An electron in a nanocrystal of tetrahedral symmetry with 34 facets

In nm, the crystal is cut out by x ≤ 4, x + y ≤ 7, x + y + z ≤ 6 and 2x + y + z ≤ 9, with their images under permutations of x, y and z and changes of two signs. Bound the lowest eigenvalue λ of the continuum −∇² with hard walls, and the confinement energy 38.1λ/m meV for an effective mass of m = 0.1 electron masses.

Bounds are rounded outwards (lower ones down, upper ones up). Gaps, percentages and energies in meV come from the printed bounds.

facet | copies | corners | area | distance from (0, 0, 0) | copies×area/distance
x = 4 | 6 | (4, 2, −3), (4, 3, −3), (4, 3, −2), (4, −2, 3), (4, −3, 3), (4, −3, 2) | 11 | 4 | 33/2
x + y = 7 | 12 | (4, 3, −3), (7/2, 7/2, −7/2), (3, 4, −3), (3, 4, −2), (7/2, 7/2, −3/2), (4, 3, −2) | 3√2/2 | 7√2/2 | 36/7
x + y + z = 6 | 4 | (3, 3, 0), (0, 3, 3), (3, 0, 3) | 9√3/2 | 2√3 | 9
2x + y + z = 9 | 12 | (4, 3, −2), (7/2, 7/2, −3/2), (3, 3, 0), (3, 0, 3), (7/2, −3/2, 7/2), (4, −2, 3) | 9√6/2 | 3√6/2 | 36

The volume is 88 + 42 + 36 + 162 = 328, and a ball of that volume has a lower level (Faber–Krahn), so λ ≥ 0.5392. A trial state that is constant on scaled copies of the surface gives λ ≤ π²Σ(area/distance)/(3×volume) ≈ π²×66.643/(3×328.00), at most 0.6685.

The section at height z or −z has the area S = 52 − 5z²/3 for 0 ≤ z ≤ 3/2, 49 + 4z − 3z² for 3/2 ≤ z ≤ 2, 57 − 4z − z² for 2 ≤ z ≤ 3, 24 + 28z − 8z² for 3 ≤ z ≤ 7/2 and 171 − 56z + 4z² for 7/2 ≤ z ≤ 4. By Faber–Krahn in the plane it costs at least V = (2.4048255…)²π/S, so the lowest level of −f″ + Vf is a lower bound. With each slab's least V, integrate −f″ + Vf = 0.528f downwards from f(4) = 0:

down to z | largest S | V ≥ | −f′/f
3.75 | 17.25 | 1.05 | 4.04
3.5 | 24.00 | 0.757 | 2.04
3.25 | 30.50 | 0.595 | 1.36
3 | 36.00 | 0.504 | 1.01
2.75 | 38.44 | 0.472 | 0.797
2.5 | 40.75 | 0.445 | 0.647
2.25 | 42.94 | 0.423 | 0.534
2 | 45.00 | 0.403 | 0.443
1.75 | 46.81 | 0.388 | 0.367
1.5 | 48.25 | 0.376 | 0.302
1.25 | 49.40 | 0.367 | 0.243
1 | 50.33 | 0.360 | 0.189
0.75 | 51.06 | 0.355 | 0.139
0.5 | 51.58 | 0.352 | 0.092
0.25 | 51.90 | 0.350 | 0.046
0 | 52.00 | 0.349 | 0.0011

With no node and f still growing at the middle, λ ≥ 0.528. Among states even under x ↔ y and x ↔ −y, Liu's Crouzeix–Raviart bound (16034 faces) puts the first two levels above 0.556 and 1.01. Given the second, Lehmann–Goerisch turns each Ritz upper bound into a lower one, here with polynomials on 166 tetrahedra:

degree | functions | lower | upper | gap/upper | time
2 | 190 | 0.579 | 0.620 | 6.6% | 40 ms
3 | 673 | 0.6017 | 0.6038 | 0.35% | 0.1 s
4 | 1636 | 0.60267 | 0.60323 | 0.093% | 0.2 s
6 | 5666 | 0.602975 | 0.603073 | 0.016% | 1.7 s

With 0.602975 ≤ λ ≤ 0.603073, the energy is 229.733 to 229.771 meV, of which Faber–Krahn proves 89% and the slices 88%. The lowest level that is odd under x ↔ y lies in [1.1752, 1.1776], by the same method, so it is 217.98 to 218.94 meV higher.